Order of two Bloch levels at T in an orthorhombic lattice with space group Pnnm

A particle in the infinite continuum has H = −∇² + V, with

V = 0.5 C₁ + 0.6 C₂ + 0.4 C₃
C₁ = cos x cos y
C₂ = cos y cos z
C₃ = sin 2x sin y

The coordinates are the phases bᵢ·r of the cell's reciprocal basis, so ∇² = ∂x² + 0.75∂y² + 1.25∂z², with energies in units of ħ²b₁²/2m. Reciprocal vectors G = (h, j, l) have integer entries, and |G|² = h² + 0.75j² + 1.25l².

At Bloch vector k = (0, 1/2, 1/2), sector A is odd under (x, y, z) → (−x + π, y + π, z + π) and (−x, −y, −z). Sector B is even under (−x, −y, −z), and odd under (−x + π, y + π, z + π). Bound their lowest levels, E_A and E_B, and Δ = E_B − E_A.

Bounds are rounded outwards (lower ones down, upper ones up). Percentages and bounds on Δ come from the printed numbers.

Term by term V ≥ −(0.5×1 + 0.6×1 + 0.4×1) = −1.5, and subdividing the cell proves V ≥ v = −1.11.

Sector A has symmetrized waves of kinetic energy 0.5, 1.5, 1.5, …, of which 16 are needed.

function | kinetic energy t | mean square
f₁ = sin(y/2 + z/2) | 0.5 | 1/2
f₂ = sin x cos(y/2 + z/2) | 1.5 | 1/4
f₃ = cos x sin(y/2 − z/2) | 1.5 | 1/4
f₄ = sin(3y/2 − z/2) | 2 | 1/2
f₅ = cos x sin(3y/2 + z/2) | 3 | 1/4
f₆ = sin x cos(3y/2 − z/2) | 3 | 1/4
f₇ = sin(y/2 − 3z/2) | 3 | 1/2
f₈ = cos x sin(y/2 + 3z/2) | 4 | 1/4
f₉ = cos 2x sin(y/2 + z/2) | 4.5 | 1/4
f₁₀ = sin 2x cos(y/2 − z/2) | 4.5 | 1/4
f₁₁ = sin(3y/2 + 3z/2) | 4.5 | 1/2
f₁₂ = cos x sin(3y/2 − 3z/2) | 5.5 | 1/4
f₁₃ = sin 2x cos(3y/2 + z/2) | 6 | 1/4
f₁₄ = cos 2x sin(3y/2 − z/2) | 6 | 1/4
f₁₅ = sin 3x cos(y/2 + z/2) | 9.5 | 1/4
f₁₆ = sin 3x cos(3y/2 − z/2) | 11 | 1/4

C₁f₁ = −(1/2) f₃ + (1/2) f₅
C₂f₁ = −(1/4) f₁ + (1/4) f₄ − (1/4) f₇ + (1/4) f₁₁
C₃f₁ = (1/2) f₁₀ − (1/2) f₁₃
Vf₁ = −0.15 f₁ − 0.25 f₃ + 0.15 f₄ + 0.25 f₅ − 0.15 f₇ + 0.2 f₁₀ + 0.15 f₁₁ − 0.2 f₁₃
C₁f₃ = −(1/4) f₁ + (1/4) f₄ − (1/4) f₉ + (1/4) f₁₄
C₂f₃ = −(1/4) f₃ + (1/4) f₅ − (1/4) f₈ + (1/4) f₁₂
C₃f₃ = (1/4) f₂ − (1/4) f₆ + (1/4) f₁₅ − (1/4) f₁₆
Vf₃ = −0.125 f₁ + 0.1 f₂ − 0.15 f₃ + 0.125 f₄ + 0.15 f₅ − 0.1 f₆ − 0.15 f₈ − 0.125 f₉ + 0.15 f₁₂ + 0.125 f₁₄ + 0.1 f₁₅ − 0.1 f₁₆

So f₁ has energy θ = 0.5 − 0.15 = 0.35, and squared couplings (after normalization) w₃ = 0.25²/2 = 0.03125, w₄ = 0.15² = 0.0225, w₅ = 0.25²/2 = 0.03125, w₇ = 0.15² = 0.0225, w₁₀ = 0.2²/2 = 0.02, w₁₁ = 0.15² = 0.0225 and w₁₃ = 0.2²/2 = 0.02. Orthogonal to f₁ and f₃, H ≥ t + v ≥ 1.5 − 1.11 = 0.39. So E = 0.212 is a lower bound if the Schur complement of H − E on f₁ and f₃ is nonnegative. Each other function lowers that by at most the product of its couplings over t + v − E, which leaves 1/2 × [[a, b], [b, c]], with
a = 0.138 − 0.0225/0.678 − 0.05375/1.678 − 0.0425/3.178 − 0.02/4.678 ≥ 0.0551
c = 0.569 − 0.005/0.178 − 0.015625/0.678 − 0.01625/1.678 − 0.01125/2.678 − 0.0078125/3.178 − 0.01125/4.178 − 0.0078125/4.678 − 0.005/8.178 − 0.005/9.678 ≥ 0.496
|b| = |−0.125 − 0.01875/0.678 − 0.01875/1.678| ≤ 0.1639
As a > 0 and ac ≥ b², E_A ≥ 0.212. From above, f₁ + u f₃ has energy (0.35 − 0.25 u + 0.675 u²)/(1 + 0.5 u²), and u = 0.24 gives E_A ≤ 0.320.

Sector B starts at t = 0.5, 1.5, 1.5, …, of which 16 are needed.

function | t | mean square
g₁ = cos(y/2 + z/2) | 0.5 | 1/2
g₂ = sin x sin(y/2 + z/2) | 1.5 | 1/4
g₃ = cos x cos(y/2 − z/2) | 1.5 | 1/4
g₄ = cos(3y/2 − z/2) | 2 | 1/2
g₅ = cos x cos(3y/2 + z/2) | 3 | 1/4
g₆ = sin x sin(3y/2 − z/2) | 3 | 1/4
g₇ = cos(y/2 − 3z/2) | 3 | 1/2
g₈ = cos x cos(y/2 + 3z/2) | 4 | 1/4
g₉ = cos 2x cos(y/2 + z/2) | 4.5 | 1/4
g₁₀ = sin 2x sin(y/2 − z/2) | 4.5 | 1/4
g₁₁ = cos(3y/2 + 3z/2) | 4.5 | 1/2
g₁₂ = cos x cos(3y/2 − 3z/2) | 5.5 | 1/4
g₁₃ = sin 2x sin(3y/2 + z/2) | 6 | 1/4
g₁₄ = cos 2x cos(3y/2 − z/2) | 6 | 1/4
g₁₅ = sin 3x sin(y/2 + z/2) | 9.5 | 1/4
g₁₆ = sin 3x sin(3y/2 − z/2) | 11 | 1/4

C₁g₁ = (1/2) g₃ + (1/2) g₅
C₂g₁ = (1/4) g₁ + (1/4) g₄ + (1/4) g₇ + (1/4) g₁₁
C₃g₁ = (1/2) g₁₀ + (1/2) g₁₃
Vg₁ = 0.15 g₁ + 0.25 g₃ + 0.15 g₄ + 0.25 g₅ + 0.15 g₇ + 0.2 g₁₀ + 0.15 g₁₁ + 0.2 g₁₃
C₁g₃ = (1/4) g₁ + (1/4) g₄ + (1/4) g₉ + (1/4) g₁₄
C₂g₃ = (1/4) g₃ + (1/4) g₅ + (1/4) g₈ + (1/4) g₁₂
C₃g₃ = (1/4) g₂ + (1/4) g₆ + (1/4) g₁₅ + (1/4) g₁₆
Vg₃ = 0.125 g₁ + 0.1 g₂ + 0.15 g₃ + 0.125 g₄ + 0.15 g₅ + 0.1 g₆ + 0.15 g₈ + 0.125 g₉ + 0.15 g₁₂ + 0.125 g₁₄ + 0.1 g₁₅ + 0.1 g₁₆

Here θ = 0.5 + 0.15 = 0.65, and w₃ = 0.25²/2 = 0.03125, w₄ = 0.15² = 0.0225, w₅ = 0.25²/2 = 0.03125, w₇ = 0.15² = 0.0225, w₁₀ = 0.2²/2 = 0.02, w₁₁ = 0.15² = 0.0225 and w₁₃ = 0.2²/2 = 0.02. Keeping g₁ and g₃, with E = 0.38 below 1.5 − 1.11:
a = 0.27 − 0.0225/0.51 − 0.05375/1.51 − 0.0425/3.01 − 0.02/4.51 ≥ 0.1717
c = 0.635 − 0.005/0.01 − 0.015625/0.51 − 0.01625/1.51 − 0.01125/2.51 − 0.0078125/3.01 − 0.01125/4.01 − 0.0078125/4.51 − 0.005/8.01 − 0.005/9.51 ≥ 0.0808
|b| = |0.125 − 0.01875/0.51 − 0.01875/1.51| ≤ 0.0759
As a > 0 and ac ≥ b², E_B ≥ 0.38. From above, g₁ + u g₃ has energy (0.65 + 0.25 u + 0.825 u²)/(1 + 0.5 u²), and u = −0.24 gives E_B ≤ 0.620.

So far 0.06 ≤ Δ ≤ 0.408, which already puts A lower. Now let P project on a sector's n functions of least kinetic energy, listed above or not. Ritz's upper bound ignores the rest. Schur's lower bound keeps the couplings to them, but lowers V to −1.11 among them. Aronszajn's lowers W = V + 1.11 ≥ 0 to WP(PWP)⁻¹PW, and also bounds the second level, which Temple's inequality needs.

sector | n | Ritz (upper) | Schur | Aronszajn | Temple | (upper − best lower)/splitting | time
A | 1 | 0.35 | 0.14 | 0.16 | −3.91 | 61% | 4 ms
A | 3 | 0.320 | 0.215 | 0.229 | 0.067 | 29% | 4 ms
A | 7 | 0.277 | 0.258 | 0.258 | 0.211 | 6.1% | 4 ms
A | 19 | 0.26228 | 0.26194 | 0.26195 | 0.25979 | 0.11% | 5 ms
A | 43 | 0.262000 | 0.261983 | 0.261983 | 0.261793 | 0.0054% | 9 ms
A | 98 | 0.26198463 | 0.26198424 | 0.26198424 | 0.26197725 | 0.00012% | 22 ms
B | 1 | 0.65 | 0.27 | 0.30 | no bound | 112% | 4 ms
B | 3 | 0.620 | 0.522 | 0.533 | 0.205 | 28% | 4 ms
B | 7 | 0.593 | 0.569 | 0.570 | 0.487 | 7.3% | 4 ms
B | 19 | 0.57584 | 0.57559 | 0.57559 | 0.57310 | 0.080% | 5 ms
B | 43 | 0.575639 | 0.575623 | 0.575623 | 0.575354 | 0.0051% | 9 ms
B | 98 | 0.57562453 | 0.57562417 | 0.57562417 | 0.57561484 | 0.00011% | 23 ms

Hence 0.31363954 ≤ Δ ≤ 0.31364029, and A is lower. Among all the levels at this k (uncertified), E_A is shared by bands 1 and 2 and E_B is shared by bands 3 and 4.

First-order perturbation theory gives Δ = 0.3. Second order gives 0.35 − 0.03125/1 − 0.0225/1.5 − 0.05375/2.5 − 0.0425/4 − 0.02/5.5 ≈ 0.2680 for A, which is provably too high, by about 1.9% of |Δ|. For B it gives 0.65 − 0.03125/1 − 0.0225/1.5 − 0.05375/2.5 − 0.0425/4 − 0.02/5.5 ≈ 0.5680, which is provably too low, by about 2.4% of |Δ|.

Against E_A ≈ 0.26198, at n = 7 the Ritz value, 0.27614, is 0.01416 too high and the Schur bound, 0.25800, is 0.00398 too low. The omitted part of the state has mean kinetic energy 4.9 and mean potential −0.2 (uncertified), where the bound assumes −1.11. Giving every omitted function the least of their kinetic energies, 4, makes the Schur bound 0.25169, which multiplies its error by 2.6. Using the floor −1.5 instead makes the Schur bound 0.25567, which multiplies its error by 1.6.